Using the spin of an open shell in a 2-RDM bound: 7 electrons in 7 orbitals of VF₅⁻

VF₅⁻, square pyramidal at the metal. We keep 7 electrons in 7 delocalized ROHF/def2-SVP orbitals of the doublet, named by their main parts, and freeze the other 62. Filled in the mean field: 1 = p(F4) + p(F6), 2 = p(F4) − p(F6), 3 = p′(F6). Half filled: 4 = dx²−y²(V). Empty: 5 = dyz(V), 6 = dxz(V), 7 = dxy(V).

H = Σ h_pq E_pq + ½ Σ (pq|rs)(E_pq E_rs − δ_qr E_ps), where E_pq = a_p†a_q + b_p†b_q, and a and b annihilate up and down electrons. Our bounds are for this finite model, defined by these rounded integrals, with h_pq = h_qp, (pq|rs) = (qp|rs) = (rs|pq) and all others zero. Repulsion integrals under 10 were replaced by their mean field. All energies are in millihartree.
h11 = −2935, h22 = −2945, h33 = −3384, h44 = −2420, h55 = −2273, h66 = −2274, h77 = −2233, h12 = 496, h13 = −57, h15 = 69, h16 = 38, h17 = −151, h23 = −59, h25 = −21, h26 = −56, h27 = 89, h35 = 127, h36 = 113, h37 = 14, h56 = −31, h57 = 60, h67 = 27
(11|11) = 509, (11|22) = 505, (11|33) = 470, (11|44) = 314, (11|55) = 304, (11|66) = 305, (11|77) = 326, (22|22) = 503, (22|33) = 475, (22|44) = 333, (22|55) = 319, (22|66) = 318, (22|77) = 342, (33|33) = 821, (33|44) = 291, (33|55) = 289, (33|66) = 289, (33|77) = 305, (44|44) = 812, (44|55) = 660, (44|66) = 660, (44|77) = 665, (55|55) = 636, (55|66) = 591, (55|77) = 575, (66|66) = 636, (66|77) = 575, (77|77) = 608
(12|12) = 287, (13|13) = 22, (16|16) = 12, (17|17) = 29, (23|23) = 23, (25|25) = 12, (27|27) = 54, (35|35) = 15, (36|36) = 14, (45|45) = 27, (46|46) = 27, (47|47) = 14, (56|56) = 25, (57|57) = 23, (67|67) = 23
(11|16) = −25, (11|25) = 22, (11|27) = −60, (11|35) = −26, (11|36) = −20, (11|57) = −16, (22|16) = −22, (22|25) = 19, (22|27) = −53, (22|35) = −24, (22|36) = −20, (22|57) = −16, (33|12) = −256, (33|13) = 28, (33|15) = −34, (33|16) = −25, (33|17) = 75, (33|23) = 33, (33|25) = 19, (33|26) = 28, (33|27) = −58, (33|35) = −68, (33|36) = −69, (33|37) = −14, (33|56) = 22, (33|57) = −14, (33|67) = −14, (44|16) = 49, (44|25) = −45, (44|27) = 117, (44|35) = 40, (44|36) = 36, (55|16) = 40, (55|25) = −43, (55|27) = 91, (55|35) = 38, (55|36) = 29, (66|16) = 46, (66|25) = −37, (66|27) = 91, (66|35) = 33, (66|36) = 33, (77|16) = 35, (77|25) = −32, (77|27) = 91, (77|35) = 29, (77|36) = 25
(12|13) = −26, (12|15) = 36, (12|17) = −83, (12|23) = −29, (12|26) = −32, (12|35) = 28, (12|36) = 34, (12|37) = 10, (12|56) = −23, (12|67) = 16, (13|23) = −17, (15|17) = −12, (16|25) = −10, (16|27) = 21, (17|26) = 11, (17|36) = −11, (25|27) = −20, (27|35) = 19, (27|36) = 17, (35|36) = 14, (45|67) = −11, (46|57) = 11

How cheaply can we narrow the window on the energy E of the lowest doublet, and how much comes from its spin alone? The variational 2-RDM (two-electron reduced density matrix) lower bound, or bootstrap, is a semidefinite program. Its unknowns are the one- and two-body moments (expectation values), and it minimizes ⟨H⟩ under conditions that the true state meets. The moments that it finds, the minimizer, need not be those of any state. They can be taken real, and averaged over spin rotations. For an open shell, averaging over rotations makes the program smaller but the bound weaker. We start with the sum rules ⟨N⟩ = 7, ⟨E_pq N⟩ = 7⟨E_pq⟩ and ⟨S²⟩ = ¾, and with ⟨O†O⟩ ≥ 0 for every O that removes two electrons (the P condition), adds two (Q) or moves one (G). Our plan from the start is to take the state with Sz = S in place of the average over rotations. In the first step we compare that with some cheap conditions, and then we set a target for the gap. At each later step we try further conditions, going on to larger ones, up to a limit, if none gains much. We shortlist them by their results, and from that list keep the cheapest that meets the target, or else the cheapest that gains at least nine tenths as much as the best.

For orbital 1, say, α1 = a1†a1, β1 = b1†b1, α1′ = 1 − α1, n1 = E11, m1 = 2 − n1, q1 = n1 − 1, S1 is its spin, and z1 and s1 project on zero and single occupation. A configuration lists the number of electrons in each orbital. The upper bound comes from a truncated configuration-interaction (CI) trial state, here CISDT (up to three electrons moved from 2221000), at −12112.264. Its main configurations, with their weights rounded down, are 2221000 98.7%, 2021002 0.16%, 2111101 0.16%, 2211100 0.11%, 2111011 0.10%, 1121011 0.09%. We build several such states with the help of full CI, which is affordable here, and pick one with a small error. Full CI also guides the search, by showing how much is left to gain. Numbers are computed in floating point unless they are called proved. Proved bounds are rounded outwards. Unproved energies and gains can be off by 1 in their last digit, as we round them so that they add up. Working uses the printed numbers, an expectation value given without working uses the unrounded moments, and a 0 may be a small number rounded.

Step 1. P, Q and G give −12113.664, which leaves a gap of 1.400. We show a few of the moments, rounded, in units of 10⁻⁵. We mostly pick ones that differ a lot from the trial state's, or that a test below depends on.
moment | meaning | trial state | minimizer
q4 | excess electrons in dx²−y²(V) | −2 | −587
s4 | dx²−y²(V) singly occupied | 99998 | 99406
z1 | orbital 1 empty | 52 | 103
m1n7 | holes in orbital 1 times electrons in dxy(V) | 263 | 432
m2n7 | holes in orbital 2 times electrons in dxy(V) | 1310 | 1636
S1·S5 | spin correlation of orbital 1 and dyz(V) | −9 | −42
E72E53 | electrons from orbital 2 to dxy(V) and from p′(F6) to dyz(V) | −7937 | −9421
Against the trial state, the minimizer changes the terms of H that move no electrons by +2.38. Among the others, it saves most on moving two electrons from orbital 2 and p′(F6) to dyz(V) and dxy(V) (−0.56), then two electrons from orbitals 1 and 2 to dyz(V) and dxz(V) (−0.42), then an electron from orbital 2 to dxy(V) (−0.42).

In this step we search separately for inequalities that involve the total spin, and reserve up to two numbered tests for them, even if other kinds of test promise more. To find the other numbered tests, we scan thousands of simple inequalities and equations at the minimizer, and pick a few that it breaks, favouring short ones with a large estimated gain.

(1) While orbital 1 holds one electron, the other orbitals have spin 0 or 1, to make ½ in all. Then S1·S = ½(S² + S1² − (S − S1)²) is ¾ or −¼. So S1·S ≥ −¼ s1.
⟨S1·S⟩ = ⟨¾ s1 + S1·S2 + S1·S3 + S1·S4 + S1·S5 + S1·S6 + S1·S7⟩ = ¾(237) + (−44) + (−10) + (−31) + (−42) + (−148) + (−20) ≈ −117
⟨¼ s1 + S1·S⟩ = ¼(237) + (−117) ≈ −58, which is impossible. The trial state gives 53. Mixing in 58/111 ≈ 52% of the trial state would repair it, so alone it can close at most that much of the gap.

Erdahl's T1 condition is ⟨O†O + OO†⟩ ≥ 0 for any sum O of products of three annihilators. The three-body terms cancel.
(2) This tests the amplitude for moving two electrons from p′(F6) and dyz(V) to orbital 1 and dxy(V) with the T1 operators u = a1a2a7 and v = a2a3a5, writing (u,v) for ⟨u†v + vu†⟩.
(u,u) = ⟨α1α2α7 + α1′α2′α7′⟩ = ⟨α7 + α1′α2′ − α1′α7 − α2′α7⟩ = 581 + 50 − 115 − 540 = −24, which is already impossible
(v,v) = ⟨α2α3α5 + α2′α3′α5′⟩ = ⟨α5 + α2′α3′ − α2′α5 − α3′α5⟩ = 504 + 101 − 278 − 296 = 31
(u,v) = ⟨−a1†a7†a5a3⟩ = −41
For O = 2u + v, (O,O) = 4(−24) + 31 + 4(−41) = −229, which is impossible. The trial state gives 19.9.

(3) X = α1′ + α2′ + α3′ − α7 takes integer values, so X(X − 1) ≥ 0.
⟨½X(X − 1)⟩ = ⟨α7 + α1′α2′ + α1′α3′ − α1′α7 + α2′α3′ − α2′α7 − α3′α7⟩ = 581 + 50 + 16 − 115 + 101 − 540 − 130 = −37, which is impossible. The trial state gives 18.6. So alone it can close at most 37/55.6 ≈ 67% of the gap.

T2 is like T1, but for products of a creator followed by two annihilators. T2′ extends T2 by letting each of its two squares add its own single annihilators, on any of the same orbitals, to O. Three sets in braces give the orbitals for each of O's three factors. Doublet or quartet limits O to that spin. We can ask that a few orbitals have a positive reduced density matrix, with only the electron numbers and spins that the other orbitals can complete. Its higher moments are new unknowns, shared with any other condition on those orbitals.
A condition's cost is its number of Lagrange multipliers: one for an equation or inequality, and r(r + 1)/2 for each spin block with r rows, which makes 3724 for P, Q and G. Its least eigenvalue is that of its matrix at the current minimizer, in the moments' units, with a row for each distinct product of operators. Its gain is the rise in the bound when we add it and solve again. A density matrix has a row for each allowed state. Higher moments are chosen to make the least eigenvalue as large as possible, even where kept conditions share them.
Instead of averaging over rotations, we can take the member |ψ⟩ of the multiplet with Sz = S. Its up and down moments are then separate unknowns, the sum rules say that N↑ − 4, N↓ − 3 and S₊ = Σ a_p†b_p annihilate it, and each block has one change in Sz instead of one spin.
To search for good orbitals for a type of condition, we estimate the gains of many choices, solve with up to three of the most promising, and list the best. Other candidates may just take the orbitals of a numbered test. In all we solve with 13 conditions, and list 9.
condition | cost | least eigenvalue | gain
(3) alone | 1 | – | 0.052
(1) alone | 1 | – | 0.004
(2) with any coefficients | 3 | −46 | 0.064
(1) for every choice of orbitals | 7 | – | 0.006
quartet T1 | 630 | −80 | 0.287
T2 on {1,4,6}†{2,7}{3,5,7} | 681 | −175 | 0.139
density matrix of {2,5,6,7} | 943 | −3.7 | 0.206
T2′ on {1,2,5,6,7}†{2,7}{1,6,7} | 2470 | −108 | 0.160
P, Q and G for Sz = S | 10675 | – | 0.454
Taking Sz = S gains most in this table, but we put a low cap on the others' cost. Adding all of T1 instead would gain 0.645 at a cost of 6958. As planned, we take Sz = S from now on, and the gap falls to 0.946. We set a target of 0.2.

Step 2.
moment | meaning | trial state | minimizer
s4 | dx²−y²(V) singly occupied | 99998 | 99496
q4n7 | excess electrons in dx²−y²(V) times electrons in dxy(V) | −1 | −809
α4 − β4 | spin density of dx²−y²(V) | 99994 | 99488
α5 − β5 | spin density of dyz(V) | 28 | 286
E72E53 | electrons from orbital 2 to dxy(V) and from p′(F6) to dyz(V) | −7937 | −8965

(4) This tests the amplitude for moving a pair from orbital 2 to dxy(V) with the T2 operators u = b2†a4a7 and v = b7†a2a4.
(u,u) = ⟨β2′α4α7 + β2α4′α7′⟩ = ⟨1 − β2′ − α4 − α7 + β2′α4 + β2′α7 + α4α7⟩ = 100000 − 566 − 99493 − 584 + 164 + 292 + 159 = −28, which is already impossible
(v,v) = ⟨α2α4β7′ + α2′α4′β7⟩ = ⟨α4 − α2′α4 + α2′β7 − α4β7⟩ = 99493 − 204 + 244 − 133 = 99400
(u,v) = ⟨a7†b7†b2a2⟩ = −4255
For O = 20u + v, (O,O) = 400(−28) + 99400 + 40(−4255) = −82000, which is impossible. The trial state gives 26707. So alone it can close at most 82000/108707 ≈ 75% of the gap.

(5) In a doublet, the spins of orbitals 1 and 2 are correlated equally along every axis, since S1·S2 − 3 S1z S2z has spin 2, which can't couple ½ to ½.
⟨S1·S2 − 3 S1z S2z⟩ = ⟨−½ α1′α2′ + ½ β1′α2′ + ½ α1′β2′ − a1†b2†b1a2 − ½ β1′β2′⟩ = −½(52) + ½(73) + ½(65) − 30 − ½(61) = −17.5, which is impossible.

Braces limit O to some orbitals. Spin-resolved P, Q and G count only the part of O|ψ⟩ whose spin equals its Sz = M ≥ 0. With O′ = [S₊, O] and O″ = [S₊, O′], its squared norm is ⟨O†O⟩ − ⟨O′†O′⟩/(2M + 2) + ⟨O″†O″⟩/(2(2M + 2)(2M + 3)). The quadrupole sum rules say that all two-body operators of spin 2 have zero expectation in a doublet.
We solve with 16 conditions, and list 12.
condition | cost | least eigenvalue | gain
(4) alone | 1 | – | 0.042
quadrupole sum rules | 231 | – | 0.051
density matrix of {2,4,7} | 232 | – | 0.068
T1 on {2,7}{4,6}{2,5,7} | 548 | −272 | 0.117
T2 on {2,4,7} | 1422 | −213 | 0.053
spin-resolved Q | 1456 | −9.6 | 0.006
spin-resolved P | 1456 | −4.7 | 0.004
T2 on {2,3,5,7}†{4}{2,5,7} | 1488 | −283 | 0.078
T1 on {2,4,5,6,7} | 2660 | −291 | 0.170
T1 on {2,4}{2,6,7}{1,2,3,5,7} | 4670 | −290 | 0.255
T2 on {1,2,3,5,6,7}†{2,7}{2,4,7} | 4764 | −247 | 0.088
spin-resolved G | 6076 | −13 | 0.038
We keep T1 on {2,4}{2,6,7}{1,2,3,5,7}, and the gap falls to 0.691.

Step 3. The unit is now 10⁻⁴.
moment | meaning | trial state | minimizer
q4 | excess electrons in dx²−y²(V) | 0 | −56
s4 | dx²−y²(V) singly occupied | 10000 | 9944
α4 − β4 | spin density of dx²−y²(V) | 9999 | 9943
α6 − β6 | spin density of dxz(V) | 3 | 29
E72E53 | electrons from orbital 2 to dxy(V) and from p′(F6) to dyz(V) | −794 | −871

(6) In a doublet, the spins of dx²−y²(V) and dxz(V) are correlated equally along every axis, since S4·S6 − 3 S4z S6z has spin 2, which can't couple ½ to ½.
⟨S4·S6 − 3 S4z S6z⟩ = ⟨−½ α4α6 + ½ β4α6 + ½ α4β6 − a4†b6†b4a6 − ½ β4β6⟩ = −½(18) + ½(0) + ½(10) − (−1) − ½(0) = −3, which is impossible.

We solve with 14 conditions, and list 11.
condition | cost | least eigenvalue | gain
quadrupole sum rules | 231 | – | 0.064
T2 on {1,2,3} | 1422 | 5.3 | 0.000
spin-resolved Q | 1456 | −0.88 | 0.007
spin-resolved P | 1456 | −0.21 | 0.001
T1 on {2,4,5,6,7} | 2660 | −2.8 | 0.008
T1 on {1,2}{1,3,5,7}{2,3,5,6,7} | 4304 | −3.9 | 0.097
T2 on {1,2,7}†{1,2}{2,5,6,7} | 4884 | −2.6 | 0.021
spin-resolved G | 6076 | −1.0 | 0.026
T1 on {1,2,3,5,6,7} | 8610 | −6.5 | 0.203
T2′ on {2,5,6,7} | 9912 | −6.1 | 0.029
T2 on {2,7}†{1,3,5,6,7}{2,3,5,6,7} | 10632 | −3.2 | 0.024
The last addition has cut the gain of T1 on {2,4,5,6,7} from 0.170 to 0.008. We keep T1 on {1,2,3,5,6,7}, and the gap falls to 0.488.

Step 4.
moment | meaning | trial state | minimizer
q4 | excess electrons in dx²−y²(V) | 0 | −50
s4 | dx²−y²(V) singly occupied | 10000 | 9949
α4 − β4 | spin density of dx²−y²(V) | 9999 | 9948
α5 − β5 | spin density of dyz(V) | 3 | 26
E72E53 | electrons from orbital 2 to dxy(V) and from p′(F6) to dyz(V) | −794 | −849
Against the trial state, the minimizer changes the terms of H that move no electrons by +0.88. Among the others, it saves most on moving two electrons from orbital 2 and p′(F6) to dyz(V) and dxy(V) (−0.21), then two electrons from orbitals 1 and 2 to dyz(V) and dxz(V) (−0.13), then a pair from orbital 1 to dxy(V) (−0.13).

(7) In a doublet, the spins of p′(F6) and dx²−y²(V) are correlated equally along every axis, since 3 S3z S4z − S3·S4 has spin 2, which can't couple ½ to ½.
⟨3 S3z S4z − S3·S4⟩ = ⟨−½ α3′α4 + ½ β3′α4 + ½ α3′β4 + a3†b4†b3a4 − ½ β3′β4⟩ = −½(24) + ½(16) + ½(0) + 2 − ½(0) = −2, which is impossible.

We solve with 15 conditions, and list 12. From a long list like this one we also drop some at random, but never the best of all.
condition | cost | least eigenvalue | gain
quadrupole sum rules | 231 | – | 0.045
density matrix of {1,2,3} | 232 | – | 0.000
spin-resolved Q | 1456 | −0.53 | 0.003
spin-resolved P | 1456 | −0.10 | 0.000
T1 on {2,3,6}{4,5,6}{5,6,7} | 3102 | −4.5 | 0.016
T2 on {4,5,6}†{2,3}{5,6,7} | 3312 | −3.8 | 0.004
T1 on {1,2}{1,3,5,7}{2,3,5,6,7} | 4304 | 0.01 | 0.000
spin-resolved G | 6076 | −0.52 | 0.008
T2 on {2,4,5,7} | 8432 | −2.4 | 0.003
all of T1 | 23016 | −7.0 | 0.096
T2′ on {2,3,5,6,7} | 36960 | −12 | 0.122
T2 on {1,2,3,4,5,6,7}†{2,5,6,7}{2,4,5,6,7} | 61852 | −17 | 0.121
We keep T2′ on {2,3,5,6,7}, and the gap falls to 0.366.

Step 5.
moment | meaning | trial state | minimizer
q4 | excess electrons in dx²−y²(V) | 0 | −20
s4 | dx²−y²(V) singly occupied | 10000 | 9980
α4 − β4 | spin density of dx²−y²(V) | 9999 | 9979
α5 − β5 | spin density of dyz(V) | 3 | 13
E72 | an electron from orbital 2 to dxy(V) | 344 | 357

condition | cost | least eigenvalue | gain
quadrupole sum rules | 231 | – | 0.024
spin-resolved P | 1456 | −0.09 | 0.000
spin-resolved Q | 1456 | −0.64 | 0.002
spin-resolved G | 6076 | −0.89 | 0.005
T2 on {1,2,3,4} | 8432 | 0.25 | 0.000
all of T1 | 23016 | −4.7 | 0.072
T2 on {2,4,5,6,7}†{1,2,5,6,7}{1,2,4,5,6,7} | 68450 | −3.6 | 0.030
We keep all of T1, and the gap falls to 0.294.

Step 6. The unit is now 10⁻⁵.
moment | meaning | trial state | minimizer
q4 | excess electrons in dx²−y²(V) | −2 | −198
s4 | dx²−y²(V) singly occupied | 99998 | 99800
α4 − β4 | spin density of dx²−y²(V) | 99994 | 99792
α5 − β5 | spin density of dyz(V) | 28 | 140
E72 | an electron from orbital 2 to dxy(V) | 3436 | 3531

(8) In a doublet, the spins of dx²−y²(V) and dyz(V) are correlated equally along every axis, since S4·S5 − 3 S4z S5z has spin 2, which can't couple ½ to ½.
⟨S4·S5 − 3 S4z S5z⟩ = ⟨−½ α4α5 + ½ β4α5 + ½ α4β5 − a4†b5†b4a5 − ½ β4β5⟩ = −½(282) + ½(2) + ½(234) − (−13) − ½(0) = −10, which is impossible.

condition | cost | least eigenvalue | gain
quadrupole sum rules | 231 | – | 0.014
spin-resolved P | 1456 | −0.33 | 0.000
spin-resolved Q | 1456 | −0.74 | 0.001
spin-resolved G | 6076 | −1.2 | 0.003
T2 on {1,2,5,6,7} | 33350 | −11 | 0.008
T2 on {1,2,5,6,7}†{1,2,3,5,6,7}{1,2,3,5,6,7} | 70980 | −21 | 0.068
We keep T2 on {1,2,5,6,7}†{1,2,3,5,6,7}{1,2,3,5,6,7}, and the gap falls to 0.226.

We stop here, at our limit of six steps.

The bound falls short of the target. All three spin-resolved conditions and the quadrupole sum rules, in place of our additions, would leave 0.846. Leaving out each addition in turn would lose 0.000, 0.000, 0.005, 0.048 and 0.068. For comparison, P, Q and G for Sz = S would leave 0.392 with all of T1 at a cost of 23016, or 0.038 with all of T2′ at a cost of 276276.

For the conditions that we kept, the Lagrange multipliers write H as a constant plus terms with nonnegative expectation values (a sum-of-squares certificate, too long to print). Rounding them and the trial state, checking in exact arithmetic and rounding the result outwards proves −12112.490 ≤ E ≤ −12112.264.
Evaluating the certificate in the trial state shows where the remaining gap is, rounded so as to add up: 0.002 in P, 0.040 in Q, 0.054 in G, 0.016 in T2′ on {2,3,5,6,7}, 0.064 in all of T1 and 0.050 in T2 on {1,2,5,6,7}†{1,2,3,5,6,7}{1,2,3,5,6,7}. The other conditions have under 0.001 each. Full CI gives −12112.274, so 0.010 of the gap is the trial state's own error.